Is there a complete gap above band 1 of a face-centred cubic lattice with space group F4̄3m?

An atom in the infinite continuum has H = −∇² + V with

V = 3 cos x cos y cos z − 5 sin x sin y sin z + 0.4 [cos(2x + 2y) + cos(2x − 2y) + cyclic].

Lengths are in units of a/2π and energies of (2πħ/a)²/2m, for a cube of side a. Reciprocal vectors G = (h, j, l) have integer entries that are all even or all odd, and |G|² = h² + j² + l². Bound Δ = min E₂(k) − max E₁(k), over the whole Brillouin zone of the primitive cell. “+ cyclic” adds the two images, under x → y → z → x, of all the terms before it in its sum.

Bounds are rounded outwards (lower ones down, upper ones up), and squared distances are rounded up. Percentages and bounds on Δ come from the printed numbers, unless marked “before rounding” or “by slope”.

Term by term V ≥ −(3×1 + 5×1 + 0.4×6) = −10.4, and subdividing the cell proves V ≥ v = −3.04. Treated as separate oscillators (uncertified), the wells give no gap above band 1, to the digits shown.

well at (in units of π) | per primitive cell | V | curvatures κ | quanta √(2κ) | lowest level
(0.31, 0.31, 0.69) | 4 | −3.04 | 2.13, 2.13, 2.99 | 2.06, 2.06, 2.45 | 0.25

Symmetry and time reversal leave 1/48 of the zone, a polyhedron with corners Γ = (0, 0, 0), L = (1/2, 1/2, 1/2), X = (1, 0, 0), U = (1, 1/4, 1/4), K = (3/4, 3/4, 0) and W = (1, 1/2, 0), where |k|² ≤ 5/4. Plane waves up to a cutoff give upper bounds. On the rest H(k) ≥ d(G) = (|G| − |k|max)² − 3.04. If every d exceeds 1.7, subtracting Σ V|G⟩⟨G|V/(d − 1.7) over them (Schur) gives a lower matrix, whose levels below 1.7 are lower bounds at every k. Where a coarse search puts the edges, the two matrices give:

G² up to | waves | least d | E₁ at W | E₂ at X
8 | 27 | (√11 − 1.12)² − 3.04 ≈ 1.8 | [−49.118, −0.447] | [−33.847, 0.258]
16 | 65 | (√19 − 1.12)² − 3.04 ≈ 7.5 | [−0.5183, −0.5118] | [0.1196, 0.1245]
27 | 169 | (√32 − 1.12)² − 3.04 ≈ 17.5 | [−0.51487, −0.51475] | [0.122105, 0.122203]

With 169 waves, the symmetry points and corners show that Δ ≤ 0.123 + 0.515 = 0.638:

k | levels for V = 0 | E₁ | E₂
Γ | 0, 3 (×8) | [−1.005, −1.004] | [1.625, 1.626]
L | 3/4 (×2) | [−0.683, −0.682] | [0.245, 0.246]
X | 1 (×2) | [−0.520, −0.519] | [0.122, 0.123]
W | 5/4 (×4) | [−0.515, −0.514] | [0.148, 0.150]
U | 9/8 (×3) | [−0.535, −0.533] | [0.159, 0.160]

In between, use that H(k) − |k|² is affine in k. Cut the domain into eight cells and freeze the lowest state of each centre. Its energy is at least E₁ and convex in k, so the corners prove E₁ ≤ −0.255, as the worst cell keeps the better bound that the same test gave on a larger cell, from which it was cut:

corners (worst 6 cells) | top Ritz value there | bound kept from a larger cell
Γ, X, U, (1/2, 1/4, 0) | −0.804, −0.310, −0.236, −0.778 | −0.255 on Γ, X, U, W
(1/2, 1/8, 1/8), L, U, (1/2, 1/4, 0) | −0.757, −0.552, −0.323, −0.733 | –
(3/8, 3/8, 0), L, K, (1/2, 1/4, 0) | −0.763, −0.542, −0.339, −0.737 | –
(1/2, 1/4, 0), L, U, W | −0.617, −0.562, −0.420, −0.348 | –
(1/2, 1/4, 0), L, K, W | −0.625, −0.550, −0.435, −0.353 | –
(1/2, 1/4, 0), X, U, W | −0.578, −0.420, −0.443, −0.395 | –

For E₂, cut the domain afresh, and in each cell add to the lower matrix a large multiple of the projector on the centre's lowest state. That has rank one, so the least eigenvalue μ is still at most E₂. For any point c, μ − |k − c|² is concave in k, so its least value at the corners bounds the whole cell. With rounded entries this gives E₂ ≥ −0.033, as the worst cell keeps the better bound that the same test gave on a larger cell, from which it was cut:

corners (worst 6 cells) | μ there | c | squared distance to c | least difference | bound kept from a larger cell
Γ, X, (1/2, 1/8, 1/8), (1/2, 1/4, 0) | 1.569, −0.081, 0.635, 0.590 | X | 1.000, 0, 0.282, 0.313 | −0.081 | −0.033 on Γ, X, U, W
(1/2, 1/8, 1/8), L, U, (1/2, 1/4, 0) | 0.604, 0.159, 0.011, 0.565 | (0.85, 0.33, 0.33) | 0.207, 0.181, 0.036, 0.238 | −0.025 | –
Γ, L, K, (1/2, 1/4, 0) | 1.516, 0.097, 0.066, 0.588 | (0.64, 0.64, 0.23) | 0.873, 0.113, 0.078, 0.225 | −0.016 | –
(1/2, 1/8, 1/8), X, U, (1/2, 1/4, 0) | 0.595, 0.012, 0.034, 0.561 | (1, 0.1, 0.1) | 0.252, 0.020, 0.045, 0.283 | −0.011 | –
(1/2, 1/4, 0), L, K, W | 0.498, 0.211, 0.124, 0.056 | (0.83, 0.5, 0.17) | 0.201, 0.218, 0.098, 0.058 | −0.007 | –
(1/2, 1/4, 0), L, U, W | 0.483, 0.216, 0.078, 0.060 | (0.84, 0.47, 0.19) | 0.201, 0.213, 0.078, 0.063 | −0.003 | –

Conversely, E₁ ≥ −0.51487 at W and E₂ ≤ 0.122203 at X, so Δ ≤ 0.637073. The slack is the distance to that, as a share of its size. Now bisect the worst cell repeatedly, each half keeping its parent's bound if that is better. Here the corner values and distances aren't rounded. For comparison, the last column uses only that √(E + 3.04) has slope at most 1 in k, with at least as many cells.

cells | max E₁ ≤ | min E₂ ≥ | Δ ≥ | slack | time | Δ ≥, by slope
3 + 3 | −0.227 | −0.056 | 0.171 | 73% | 0.1 s | −4.313
8 + 8 | −0.255 | −0.033 | 0.222 | 65% | 0.5 s | −2.699
40 + 40 | −0.417 | 0.074 | 0.491 | 23% | 2.7 s | −1.089
200 + 200 | −0.5054 | 0.1217 | 0.6271 | 1.6% | 14 s | −0.217
800 + 200 | −0.51471 | 0.12178 | 0.63649 | 0.092% | 23 s | 0.187

So 0.63649 ≤ Δ ≤ 0.637073, and the gap is complete. Before rounding, the cutoff's uncertainty in the two levels behind the upper bound makes up 37% of this interval. The cells that could still hold the edges are too spread out to locate them.

The same proof at other depths gives:

V scaled by | max E₁ | min E₂ | Δ
0.25 | [0.891, 0.895] | [0.834, 0.837] | [−0.061, −0.054]
0.5 | [0.463, 0.473] | [0.703, 0.706] | [0.230, 0.243]
0.75 | [−0.010, 0.000] | [0.433, 0.434] | [0.433, 0.444]
1 | [−0.51487, −0.51471] | [0.12178, 0.122203] | [0.63649, 0.637073]

The gap opens between 0.25 and 0.5 times this depth.